Temple's bound for He₂H₂⁵⁺ as a kite

Nuclei 1,2 (charge 1) are at height z = 0, 0.4 from the z axis, at azimuths 0° and 180°; nucleus 3 (charge 2) is at (0,0,1.28); nucleus 4 (charge 2) is at (0,0,−0.96). They are held fixed. An electron in ℝ³, at distances r₁, …, r₄ from them, has H = −½Δ − 1/r₁ − 1/r₂ − 2/r₃ − 2/r₄ in atomic units. We enclose its ground energy E from a trial function's mean ⟨H⟩ and variance σ².

Bounds are rounded outwards (lower ones down, upper ones up), and gaps come from the printed numbers. Each basis's ⟨H⟩ and Eckart's numerator are rounded up, and ρ and Eckart's denominator down.

The point group C₂v makes the sites within {1,2} equivalent. The distances, which the sums use unrounded, are
site | to 1 | to 2 | to 3 | to 4 | others' charge/distance, summed | ⟨H⟩ in its 1s orbital
1 | 0 | 0.8 | 1.34 | 1.04 | 4.66 | −3.98
3 | 1.34 | 1.34 | 0 | 2.24 | 2.38 | −4.36
4 | 1.04 | 1.04 | 2.24 | 0 | 2.82 | −4.72

The ground state has no node, so the group leaves it unchanged, and all trial functions below are invariant too. If ρ is at most the next level of that symmetry, then ⟨(H−E)(H−ρ)⟩ ≥ 0, so E ≥ ⟨H⟩ − σ²/(ρ − ⟨H⟩) once ⟨H⟩ < ρ. Birman–Schwinger with N Sturmian shells on each of the 4 sites and a bounded tail certifies these floors under the first three such levels:
N | lowest | second | third | time
2 | −6.04 | −5.65 | −4.33 | 20 ms
4 | −5.39 | −4.60 | −3.37 | 20 ms
6 | −5.32 | −4.44 | −3.16 | 30 ms
8 | −5.31 | −4.40 | −3.11 | 70 ms
12 | −5.30 | −4.38 | −3.08 | 0.7 s
15 | −5.291 | −4.370 | −3.074 | 2.6 s
So take ρ = −4.37.

As a first trial function u, add up
e^(−0.4rᵢ²) + 7e^(−2rᵢ²) + 2e^(−12rᵢ²) for i = 1,2;
5e^(−2r₃²) + 3e^(−12r₃²);
10e^(−2r₄²) + 8e^(−12r₄²).
With T = −½Δ and V = T − H, normalized u has ⟨T⟩ = 1.875, ⟨V⟩ = 7.109, ‖Tu‖² = 11.41, 2⟨Tu,Vu⟩ = 42.15 and ⟨V²⟩ = 61.23. So ⟨H⟩ is in [−5.234, −5.233] and σ² = ‖Hu‖² − ⟨H⟩² ≈ 11.41 − 42.15 + 61.23 − 27.39, from unrounded integrals, is at most 3.11, which gives E ≥ −5.234 − 3.11/0.863 ≥ −8.84.

Now give each site Gaussians with exponents 0.1×2.5ʲ, j = 0–31 for s, 1–10 for p, 1–6 for d and 2–4 for f, and keep their combinations of that symmetry; the interval integrals take 3.4 s. Temple uses the Ritz vector, and Lehmann's bound is Temple's maximized over the basis, which grows in j or in angular momentum, whichever gives the smaller σ². The split is the percentage of σ² within 0.06 of a site, from 0.06 to 0.6, and beyond 0.6 (uncertified).
basis | size | ⟨H⟩ | σ² ≤ | split | Temple | Lehmann | its gap/(−E)
s, j≤3 | 12 | −5.133 | 3.61 | 38/52/10 | −9.87 | −9.03 | 74%
s, j≤6 | 21 | −5.251 | 2.35 | 78/18/4 | −7.92 | −7.23 | 37%
s, j≤10 | 33 | −5.254 | 0.669 | 60/27/13 | −6.02 | −5.95 | 13%
s, j≤15 | 48 | −5.254 | 0.309 | 14/59/27 | −5.61 | −5.59 | 6.4%
sp, j≤15 | 88 | −5.2871 | 0.0583 | 73/19/8 | −5.351 | −5.346 | 1.1%
sp, j≤20 | 103 | −5.2871 | 0.0204 | 23/53/24 | −5.310 | −5.308 | 0.40%
spd, j≤20 | 145 | −5.28788 | 0.00529 | 81/12/7 | −5.2937 | −5.2933 | 0.10%
spd, j≤25 | 160 | −5.28788 | 0.00153 | 35/42/23 | −5.2896 | −5.2893 | 0.027%
spdf, j≤25 | 184 | −5.287916 | 0.000565 | 80/12/8 | −5.28854 | −5.28848 | 0.011%
spdf, j≤31 | 202 | −5.287916 | 0.000161 | 31/41/28 | −5.28810 | −5.28805 | 0.0025%
In the last row Temple's bound is 0.000161/0.918 ≈ 0.00018 under ⟨H⟩, and beats the Sturmian floor −5.291.

Raising the top exponent from 24 to 954 divides σ² by 3.5 and lifts Temple's bound by 1.9, while the unrounded ⟨H⟩ moves by 0.004. A missing cusp costs variance in proportion to (charge × ψ)² at the site. The best ψ has |ψ| = 0.69 at {1,2}, |ψ| = 0.50 at {3} and |ψ| = 1.1 at {4}, which, counting every site, predicts shares of 14%, 15% and 71%; within 0.06 of the sites, the row spd, j≤20 has 14%, 14% and 72%.

Leaving out some of the 202 functions moves the two unrounded bounds as follows:
left out | ⟨H⟩ rises by | Lehmann falls by
j>10 | 1.6×10⁻⁵ | 0.37
exponents up to 0.25 | 1.5×10⁻⁵ | 0.00010
p | 0.0027 | 0.051
d | 0.00048 | 0.010
f | 2.7×10⁻⁵ | 0.00073
those on {1,2} | 0.029 | 0.63
those on {3} | 0.020 | 0.0052
those on {4} | 0.076 | 0.026

The second level's floor from N = 2, −5.65, is under E itself and can't serve as ρ. With ρ = −4.6 from N = 4, Temple's last gap would be 0.00023 in place of 0.00018. Lehmann's method with two levels under ρ = −3.08 gives E ≥ −5.28797. Its floor for the second level of this symmetry, with the second Ritz value, puts that level in [−4.362232, −4.362135], which is [0.92568, 0.92584] above E. By Eckart's inequality, at most (⟨H⟩ − E)/(ρ − E) ≤ 5.4×10⁻⁵/0.917 ≤ 5.9×10⁻⁵ of the last Ritz vector's squared norm lies outside the true state. Altogether −5.28797 ≤ E ≤ −5.287916.